Quantum Max Cut on a tree with 10 vertices

On 10 qubits, hᵢⱼ = (1 − SWAPᵢⱼ)/2 projects on a singlet. Bound the top eigenvalue λ of Σ hᵢⱼ over the 9 edges 1–2, 2–3, 2–5, 2–10, 3–4, 5–6, 6–7, 8–9, 9–10.

Bounds are rounded outwards (lower ones down, upper ones up). Percentages come from the printed bounds, and the share of λ that the matching achieves is rounded down.

Any state's score bounds λ from below. A maximum cut, {1,3,5,7,8,10} | {2,4,6,9}, takes every edge, and scores 9/2 as a product state. Singlets on the matching 2–10, 3–4, 6–7, 8–9 leave 1/4 on the other edges, and score 4 + 5/4 = 5.25.

From above, a star of d edges has Σh ≤ (d+1)/2, so the positive parts of 2⟨h⟩ − 1 form a fractional matching. Its dual, yᵢ + yⱼ ≥ 1 with y = 1 on {2,3,6,9} (0 elsewhere), gives λ ≤ (9 + 4)/2 = 6.5.

Squares of Hermitian operators are nonnegative, and expand by h² = h and {hᵢⱼ, hᵢₖ} = (hᵢⱼ + hᵢₖ − hⱼₖ)/2. Images are under (5 10)(6 9)(7 8).
  (9 − 4(h₁,₂ + h₂,₅ + h₂,₁₀) − 2h₂,₃)² = 81 − 36(h₁,₂ + h₂,₅ + h₂,₁₀) − 20h₂,₃ − 4(h₁,₃ + h₃,₅ + h₃,₁₀) − 8(h₁,₅ + h₁,₁₀ + h₅,₁₀), weight 2
  (9 − 3h₂,₃ − 8h₃,₄)² = 81 − 33h₂,₃ − 68h₃,₄ − 12h₂,₄, weight 1
  (3 − 2(h₅,₆ + h₆,₇))² = 9 − 6(h₅,₆ + h₆,₇) − 2h₅,₇, weight 12, 2 images
The weighted sum is ≥ 0, with constant 2×81 + 81 + 2×12×9 = 459. Dropping non-edges, each coefficient of −h should reach 72:
  1–2: 2×36 = 72
  2–3: 2×20 + 33 = 73
  2–5, 2–10: 2×36 = 72
  3–4: 68, short by 4
  5–6, 9–10: 12×6 = 72
  6–7, 8–9: 12×6 = 72
Since h ≤ 1, λ ≤ (459 + 4)/72 < 6.4306.

Diagonalization certifies 6.22141 ≤ λ ≤ 6.22142. Measured from the lower end, the stars are 4.5% off and these squares 3.4%. At level k of a hierarchy, a semidefinite program finds the best sum of squares of degree-k polynomials in Paulis or swaps:
  Pauli level 1 (27 moments): λ ≤ 9.0001, 45% off
  swap level 1 (357 moments): λ ≤ 6.2460, 0.40% off
  Pauli level 2 (357 moments, 0.2 s): λ ≤ 6.2321, 0.17% off
  swap level 1 plus products of two edges (582 moments, 0.3 s): λ ≤ 6.22218, 0.012% off

Uncertified ⟨h⟩ at swap level 1 (in brackets, the top eigenstate), for one edge of each symmetry class: 0.70 (0.71) on 1–2, 0.48 (0.46) on 2–3, 0.59 (0.58) on 2–5, 0.94 (0.94) on 3–4, 0.66 (0.64) on 5–6, 0.81 (0.83) on 6–7.

Total spin 5 scores 0. For each lower total spin S, the top eigenvalue, and its bound from swap level 1 with ⟨hS²⟩ = S(S+1)⟨h⟩ imposed:
  S = 4, irrep [9,1], dimension 10 − 1 = 9: 2.626; bound 2.626
  S = 3, irrep [8,2], dimension 45 − 10 = 35: 4.095; bound 4.209
  S = 2, irrep [7,3], dimension 120 − 45 = 75: 5.456; bound 5.568
  S = 1, irrep [6,4], dimension 210 − 120 = 90: 6.221; bound 6.245
  S = 0, irrep [5,5], dimension 252 − 210 = 42: 5.989; bound 6.017
Only S = 1 has a bound reaching λ.

By the printed squares alone, the matching achieves 5.25/6.4306 ≥ 81.6% of λ.